Ternary alloy on the triangular lattice: how to share the energy among clusters

The infinite triangular lattice consists of the integer points (x, y), with metric R² = x² + xy + y². Each site holds an atom X, Y or Z. An X or Y has the energy −μ, and a pair of them has V, labelled by its symmetry class and species. Z has no energy.

class | R² | example | pairs per site
1 | 1 | (0,0) to (1,0) | 3
3 | 4 | (0,0) to (2,0) | 3

Bound the ground-state energy per site, E₀, for (V₁_XX, V₁_YY, V₁_XY, V₃_XX, V₃_YY, V₃_XY, μ_X, μ_Y) = (6, 3, −2, 1, −1, 1, 5, 2), (8, 4, 5, 1, 2, −3, 10, 10) and (4, 2, −1, 1, 2, 1, 13, 9).

With θ and P the fractions of sites and of ordered pairs that hold those species, the energy per site is E = 3V₁_XX P₁_XX + 3V₁_YY P₁_YY + 6V₁_XY P₁_XY + 3V₃_XX P₃_XX + 3V₃_YY P₃_YY + 6V₃_XY P₃_XY − μ_X θ_X − μ_Y θ_Y. If a cluster's energy ε averages to E over its symmetry images, then E₀ ≥ min ε. Equal shares divide each coefficient by the number of such terms in the cluster. Optimized shares, from a linear program, move weight between terms that are congruent under the lattice's symmetries. Consistent marginals also allow differences of congruent products that are not in H, which average to zero too. Every bound is checked exactly on all states. The clusters need not be nested, and a site's letter also stands for its value.

sites | cluster | terms in θ_X, θ_Y, P₁_XX, P₁_YY, P₁_XY, P₃_XX, P₃_YY, P₃_XY | states up to symmetry
3 | a (0,0), b (1,0), c (2,0) | 3, 3, 2, 2, 4, 1, 1, 2 | 18
6 | a (1,0), b (2,0), c (0,1), d (2,1), e (0,2), f (1,2) | 6, 6, 6, 6, 12, 3, 3, 6 | 92
7 | a (1,0), b (2,0), c (0,1), d (1,1), e (2,1), f (0,2), g (1,2) | 7, 7, 12, 12, 24, 3, 3, 6 | 276

The 3-site cluster can be checked by hand. The table below lists its states up to symmetry, with their sums of the terms in θ_X, θ_Y, P₁_XX, P₁_YY, P₁_XY, P₃_XX, P₃_YY, P₃_XY, and their energies.
For (6, 3, −2, 1, −1, 1, 5, 2), equal shares for (θ_X, θ_Y, P₁_XX, P₁_YY, P₁_XY, P₃_XX, P₃_YY, P₃_XY) are (−5/3, −2/3, 9, 9/2, −3, 3, −3, 3), which gives ε₁ ≥ −12. Adding (5/4)(aʸbˣ + bˣcʸ) − (5/4)(aˣbʸ + bʸcˣ) (aˣ is 1 if a holds X, and otherwise 0), which averages to 0, gives ε₁′ ≥ −19/2.
For (8, 4, 5, 1, 2, −3, 10, 10), equal shares are (−10/3, −10/3, 12, 6, 15/2, 3, 6, −9), which gives ε₂ ≥ −47/3. Adding (37/12)(aˣ + cˣ) − (37/6)bˣ + (37/12)(aʸ + cʸ) − (37/6)bʸ, which averages to 0, gives ε₂′ ≥ −19/2.
For (4, 2, −1, 1, 2, 1, 13, 9), equal shares are (−13/3, −3, 6, 3, −3/2, 3, 6, 3), which gives ε₃ ≥ −35/3. Adding −(5/12)(aˣ + cˣ) + (5/6)bˣ − (3/2)(aʸbˣ + bˣcʸ) + (3/2)(aˣbʸ + bʸcˣ), which averages to 0, gives ε₃′ ≥ −19/2.

abc | sums of its terms | 6ε₁ | 12ε₁′ | 6ε₂ | 4ε₂′ | 6ε₃ | 4ε₃′
ZZZ | 0, 0, 0, 0, 0, 0, 0, 0 | 0 | 0 | 0 | 0 | 0 | 0
ZZX | 1, 0, 0, 0, 0, 0, 0, 0 | −10 | −20 | −20 | −1 | −26 | −19
ZZY | 0, 1, 0, 0, 0, 0, 0, 0 | −4 | −8 | −20 | −1 | −18 | −12
ZXZ | 1, 0, 0, 0, 0, 0, 0, 0 | −10 | −20 | −20 | −38 | −26 | −14
ZXX | 2, 0, 1, 0, 0, 0, 0, 0 | 34 | 68 | 32 | 9 | −16 | −9
ZXY | 1, 1, 0, 0, 1, 0, 0, 0 | −32 | −49 | 5 | −9 | −53 | −38
ZYZ | 0, 1, 0, 0, 0, 0, 0, 0 | −4 | −8 | −20 | −38 | −18 | −12
ZYX | 1, 1, 0, 0, 1, 0, 0, 0 | −32 | −79 | 5 | −9 | −53 | −31
ZYY | 0, 2, 0, 1, 0, 0, 0, 0 | 19 | 38 | −4 | −15 | −18 | −12
XZX | 2, 0, 0, 0, 0, 1, 0, 0 | −2 | −4 | −22 | 10 | −34 | −26
XZY | 1, 1, 0, 0, 0, 0, 0, 1 | 4 | 8 | −94 | −38 | −26 | −19
XXX | 3, 0, 2, 0, 0, 1, 0, 0 | 96 | 192 | 102 | 68 | 12 | 8
XXY | 2, 1, 1, 0, 1, 0, 0, 1 | 30 | 75 | 3 | 2 | −25 | −21
XYX | 2, 1, 0, 0, 2, 1, 0, 0 | −42 | −114 | 48 | 32 | −70 | −38
XYY | 1, 2, 0, 1, 1, 0, 0, 1 | 9 | 3 | −33 | −22 | −35 | −19
YZY | 0, 2, 0, 0, 0, 0, 1, 0 | −26 | −52 | −4 | 22 | 0 | 0
YXY | 1, 2, 0, 0, 2, 0, 1, 0 | −72 | −114 | 66 | 44 | −44 | −38
YYY | 0, 3, 0, 2, 0, 0, 1, 0 | 24 | 48 | 48 | 32 | 18 | 12

For (6, 3, −2, 1, −1, 1, 5, 2), take species X where x − y ≡ 0 mod 4; species Z for 2; otherwise species Y (4-site cell). Its moments (θ_X, θ_Y, P₁_XX, P₁_YY, P₁_XY, P₃_XX, P₃_YY, P₃_XY) are (1/4, 1/2, 0, 1/6, 1/6, 1/12, 1/2, 0), so E₀ ≤ −4. The table gives a lowest state of each cluster under equal shares, and its lower bounds. Gaps, in brackets, are relative to the ordering energy (a uniformly random configuration’s energy minus this one’s), 4. Consistent marginals gain nothing over optimized shares on these clusters. An entry “same” repeats the bound to its left.

sites | lowest state | equal | optimized
3 | YXY | −12 (200%) | −19/2 (138%)
6 | XYYXXY | −13/2 (63%) | same
7 | ZYYXYYX | −32/7 (14%) | −4

So E₀ = −4. On 3 sites equal shares pick YXY, which, averaged over the cluster's symmetries, gives ⟨aˣbʸ⟩ = 0 but ⟨aʸbˣ⟩ = 1, although these are congruent.

For (8, 4, 5, 1, 2, −3, 10, 10), take species Y where x − y ≡ 0 mod 4; species X for 2; otherwise species Z (4-site cell). Its moments are (1/4, 1/4, 0, 0, 1/12, 1/12, 1/12, 1/6), so E₀ ≤ −19/4. Gaps, in brackets, are relative to the ordering energy, −1/3 + 19/4 = 53/12. Consistent marginals gain nothing over optimized shares on these clusters.

sites | lowest state | equal | optimized
3 | XZY | −47/3 (247%) | −19/2 (108%)
6 | ZXXYYZ | −23/3 (66%) | same
7 | XYYZXXY | −141/14 (120%) | −27/4 (45%)

So −27/4 ≤ E₀ ≤ −19/4. On 3 sites equal shares pick XZY, which gives ⟨bʸ⟩ = 0 but ⟨aʸ⟩ = 1/2.

For (4, 2, −1, 1, 2, 1, 13, 9), take species Y where x − y ≡ 0 mod 3; species X for 2; otherwise species Z (3-site √3×√3 cell). Its moments are (1/3, 1/3, 0, 0, 1/6, 0, 0, 1/6), so E₀ ≤ −22/3. Gaps, in brackets, are relative to the ordering energy, −13/3 + 22/3 = 3. Consistent marginals gain nothing over optimized shares on these clusters.

sites | lowest state | equal | optimized
3 | XYX | −35/3 (144%) | −19/2 (72%)
6 | XYYXXY | −11 (122%) | same
7 | XYYYXXY | −237/28 (38%) | −22/3

So E₀ = −22/3.

The linear programs for the two largest clusters took 0.04 s on 6 sites and 0.1 s on 7 sites.